Anticommutation bounds for Ising bonds with mixed axes on a ring of 8 with second-neighbour bonds

With Pauli matrices X, Y, Z on 8 sites, H is the sum of
−XᵢXⱼ on i–j = 1–3, 1–7, 2–4, 2–8, 3–5, 4–6, 5–7, 6–8
−ZᵢZⱼ on i–j = 1–2, 1–8, 2–3, 3–4, 4–5, 5–6, 6–7, 7–8
Bound its lowest eigenvalue E₀.

Bounds, including those on the stars' eigenvalues, are rounded outwards (lower ones down, upper ones up). Percentages come from the printed bounds.

The 16 terms alone give E₀ ≥ −16×1 = −16. If strings P anticommute in pairs, (Σ cP)² = Σ c². Split H into such groups, and add up their minima:
  −X₁X₃ − Z₃Z₄ ≥ −√2
  −X₁X₇ − Z₁Z₈ ≥ −√2
  −X₂X₄ − Z₂Z₃ ≥ −√2
  −X₂X₈ − Z₁Z₂ ≥ −√2
  −X₃X₅ − Z₅Z₆ ≥ −√2
  −X₄X₆ − Z₄Z₅ ≥ −√2
  −X₅X₇ − Z₆Z₇ ≥ −√2
  −X₆X₈ − Z₇Z₈ ≥ −√2
So E₀ ≥ −8×√2 ≥ −11.314.

Or split H into stars, each with half of each of one site's bonds. Their lowest eigenvalues are at least −1.415 for {1…8}, so E₀ ≥ −11.32.

From above, take a stabilizer state with Z₁Z₂ = Z₁Z₈ = Z₂Z₃ = Z₃Z₄ = Z₄Z₅ = Z₅Z₆ = Z₆Z₇ = +1. Then Z₇Z₈ = Z₁Z₂·Z₁Z₈·Z₂Z₃·Z₃Z₄·Z₄Z₅·Z₅Z₆·Z₆Z₇ = +1. The other 8 terms average 0, as each anticommutes with one of these (X₁X₃ with Z₁Z₂, X₁X₇ with Z₁Z₂, X₂X₄ with Z₁Z₂, X₂X₈ with Z₁Z₂, X₃X₅ with Z₂Z₃, X₄X₆ with Z₃Z₄, X₅X₇ with Z₄Z₅, X₆X₈ with Z₁Z₈). So E₀ ≤ −8×1 = −8.

Diagonalization certifies −9.65686 ≤ E₀ ≤ −9.65685. Relative to that upper bound, the groups are 17% off, the stars 17% and the stabilizer state 17%. A moment bound minimizes ⟨H⟩ requiring only ⟨O†O⟩ ≥ 0, for O in the span of 1 and:
  the 24 single Paulis (8 moments after symmetry): no gain over −16
  the 16 terms, knowing only which anticommute (Lovász): E₀ ≥ −11.314, 17% off
  the terms, with their true products (12 moments): E₀ ≥ −11.314, 17% off
  + all strings on a site or bond (68 moments, 0.1 s): E₀ ≥ −9.933, 2.9% off
  + products of touching terms (83 moments, 0.2 s): E₀ ≥ −9.6659, 0.094% off
  + products of any two terms (131 moments, 0.5 s): E₀ ≥ −9.65686, <0.001% off

Uncertified means of each type of term:
term | Lovász | last relaxation | a ground state
XX | 0.707 | 0.604 | 0.604
ZZ | 0.707 | 0.604 | 0.604